BeB⁸⁺ at a bond length of 0.8, 5gπ state: a lower bound for an excited state, by cutting at its nodes

An electron moves around two fixed nuclei on the z axis: A, of charge 5, at z = −0.4, and B, of charge 4, at z = 0.4. The boron nucleus is A, not B. The electron's distances are a from A and b from B. In atomic units, without the constant Coulomb energy between A and B,
  H = −∇²/2 + V, with V = −5/a − 4/b.
Use the prolate spheroidal coordinates λ = 5(a + b)/4 and μ = 5(a − b)/4, and let p = λ² − μ², so that λ ≥ 1, −1 ≤ μ ≤ 1 and V = 5μ/(2p) − 45λ/(2p). The eigenfunctions with angular momentum 1 about the axis can be taken to be (x + iy) times a function of λ times a function of μ. E is the energy of the one with no nodes in λ and three nodes in μ, named here by its united-atom limit. Numerically, E ≈ −1.64078 (computed). The task is to prove E ≥ −1.645 without a basis set.

With the factor x + iy taken out, 0.32p(H + 1.645) acts as the sum of
  L = −(λ² − 1)∂²/∂λ² − 4λ∂/∂λ + 0.5264λ² − 7.2λ and
  M = −(1 − μ²)∂²/∂μ² + 4μ∂/∂μ + 0.8μ − 0.5264μ².
Let F be L's eigenvalue with no nodes, and G be M's with three nodes. If −1.645 is replaced by a higher energy, F + G falls, because p > 0, and it vanishes at E. So the claim is that F + G ≥ 0. Numerically F ≈ −17.6946 and G ≈ 17.7509, so the two lower bounds can afford to lose 0.0563 between them.

To bound an eigenvalue with n nodes, cut the range at any n points. Vanishing there is n conditions, so by the min–max principle the eigenvalue is at least the lowest of the pieces' own lowest eigenvalues, for functions that vanish at the cuts. Nothing is lost if the cuts are at the true nodes. By Barta's inequality, a piece's lowest eigenvalue is at least the infimum of w = Lφ/φ, or Mφ/φ, for any smooth φ that is positive inside it. Take φ to be exp(−S) times a factor that vanishes at the cuts, with separate coefficients in S on each piece. Each round works on one variable, and first tries moving its cuts, if any are free to move. If there are none, or that wins back too little of the loss, it adds a term instead. The terms to try are drawn at random from a short list, with some constants sized from the computed mean of λ. They are judged by the total over the pieces, since moving the cuts can share out a gain. Optimized values are only computed. The losses come from the printed numbers, as does the final percentage, which is rounded up.

λ needs no cut.
On λ ≥ 1, with φ = exp(−αλ),
  w = −α²(λ² − 1) + (4α − 7.2)λ + 0.5264λ².
The best choice is α ≈ 0.298, for which inf w ≈ −20.53.

First cut μ at the nodes of the united atom's spherical harmonic, μ = −0.65, 0 and 0.65.
On −1 ≤ μ ≤ −0.65, with φ = (−0.65 − μ) exp(−αμ),
  w = −α²(1 − μ²) + (0.8 − 4α)μ − 0.5264μ² − 2α(1 − μ²)/(−0.65 − μ) − 4μ/(−0.65 − μ).
The best choice is α ≈ 1.73, for which inf w ≈ 16.18.
On −0.65 ≤ μ ≤ 0, with φ = −μ(0.65 + μ) exp(−αμ),
  w = −α²(1 − μ²) + (0.8 − 4α)μ − 0.5264μ² + (−2 + 2.6μ + 10μ²)/(μ(0.65 + μ)) − 2α(1 − μ²)(−0.65 − 2μ)/(μ(0.65 + μ)).
The best choice is α ≈ 0.965, for which inf w ≈ 17.04.
On 0 ≤ μ ≤ 0.65, with φ = μ(0.65 − μ) exp(−αμ),
  w = −α²(1 − μ²) + (0.8 − 4α)μ − 0.5264μ² − (−2 − 2.6μ + 10μ²)/(μ(0.65 − μ)) + 2α(1 − μ²)(0.65 − 2μ)/(μ(0.65 − μ)).
The best choice is α ≈ −0.928, for which inf w ≈ 17.57.
On 0.65 ≤ μ ≤ 1, with φ = (μ − 0.65) exp(−αμ),
  w = −α²(1 − μ²) + (0.8 − 4α)μ − 0.5264μ² + 2α(1 − μ²)/(μ − 0.65) + 4μ/(μ − 0.65).
The best choice is α ≈ −1.69, for which inf w ≈ 17.56.

Round 1. The bounds lose 2.8 on F and 1.6 on G, so work on F. The best S is about 0.3λ, for which w is −6.5, −12.2, −19.2, −10.8 and 113.5 at λ = 1.2, 2.5, 5.1, 11.6 and 24.4. Try another term in S:
  term | inf w
  1/(10 + λ) | −18.4670
  ln(λ) | −17.7000
  1/(1 + λ) | −18.3669
Keep ln(λ), so that S = αλ + β ln(λ).

Round 2. The bounds lose 0.0054 on F and 1.6 on G, so work on G. The lowest piece is −1 ≤ μ ≤ −0.65. A piece's level rises as it shrinks, so adjust the cuts numerically, towards equal bounds. Rounded, the new cuts are at μ = −0.665, −0.02 and 0.642, and inf w on the pieces is 17.10, 17.11, 17.08 and 17.10.

Round 3. The bounds lose 0.0054 on F and 0.67 on G, so work on G. An attempt to move the cuts gains little. The piece whose bound is furthest below its own computed level is −0.02 ≤ μ ≤ 0.642, where the best S is about −0.88μ, for which w is 50.14, 18.64, 17.08, 17.77 and 21.63 at μ = 0.01, 0.16, 0.31, 0.46 and 0.59. Try another term in S:
  term | inf w on each piece
  μ⁶ | 17.358, 17.208, 17.164, 17.353
  ln(2 + μ) | 17.420, 17.593, 17.854, 17.495
  μ³ | 17.437, 17.496, 17.458, 17.438
  μ² | 17.469, 17.738, 17.728, 17.472
Keep μ², which has the highest total, so that S = αμ + βμ².

Round 4. The bounds lose 0.0054 on F and 0.28 on G, so work on G. The lowest piece is −1 ≤ μ ≤ −0.665. A piece's level rises as it shrinks, so adjust the cuts numerically, towards equal bounds. Rounded, the new cuts are at μ = −0.667, −0.02 and 0.644, and inf w on the pieces is 17.599, 17.567, 17.572 and 17.587.

Round 5. The bounds lose 0.0054 on F and 0.18 on G, so work on G. An attempt to move the cuts gains little. The piece whose bound is furthest below its own computed level is −0.02 ≤ μ ≤ 0.644, where the best S is about −1.1584μ + 0.36μ², for which w is 32.75, 17.93, 17.60, 17.86 and 18.03 at μ = 0.01, 0.16, 0.31, 0.46 and 0.59. Try another term in S:
  term | inf w on each piece
  ln(2 + μ) | 17.658, 17.787, 17.842, 17.653
  ln(1 + μ²) | 17.665, 17.798, 17.814, 17.656
  1/(2 + μ) | 17.657, 17.781, 17.847, 17.654
Keep ln(2 + μ), which has the highest total, so that S = αμ + βμ² + γ ln(2 + μ).

Round 6. The bounds lose 0.0054 on F and 0.098 on G, so work on G. The lowest piece is 0.644 ≤ μ ≤ 1. A piece's level rises as it shrinks, so adjust the cuts numerically, towards equal bounds. Rounded, the new cuts are at μ = −0.6681, −0.0204 and 0.6453, and inf w on the pieces is 17.7302, 17.7287, 17.7344 and 17.7291.

The bounds are now about −17.7000 and 17.7287, whose sum is safely positive. So it is enough to prove F ≥ −17.71 and G ≥ 17.71. On each piece, try subsets of the terms, and keep the fewest that leave room for rounding. Round their coefficients one at a time, optimizing the rest again. With these rounded coefficients, each piece's inequality is one for a polynomial on an interval, and is proved by Bernstein subdivision:
  λ ≥ 1: φ = exp(−S) with S = 0.722λ − 2.9 ln(λ) gives w ≥ −17.71
  −1 ≤ μ ≤ −0.6681: φ = (−0.6681 − μ) exp(−S) with S = 2.86μ + 2.05μ² + 3 ln(2 + μ) gives w ≥ 17.71
  −0.6681 ≤ μ ≤ −0.0204: φ = (0.6681 + μ)(−0.0204 − μ) exp(−S) with S = −0.487μ + 1.2μ² + 4 ln(2 + μ) gives w ≥ 17.71
  −0.0204 ≤ μ ≤ 0.6453: φ = (0.0204 + μ)(0.6453 − μ) exp(−S) with S = 5.12μ − 0.72μ² − 13 ln(2 + μ) gives w ≥ 17.71
  0.6453 ≤ μ ≤ 1: φ = (μ − 0.6453) exp(−S) with S = 14.99μ − 1.6μ² − 40 ln(2 + μ) gives w ≥ 17.71
Hence F + G ≥ 0, and E ≥ −1.645, which is within 0.26% of the computed E.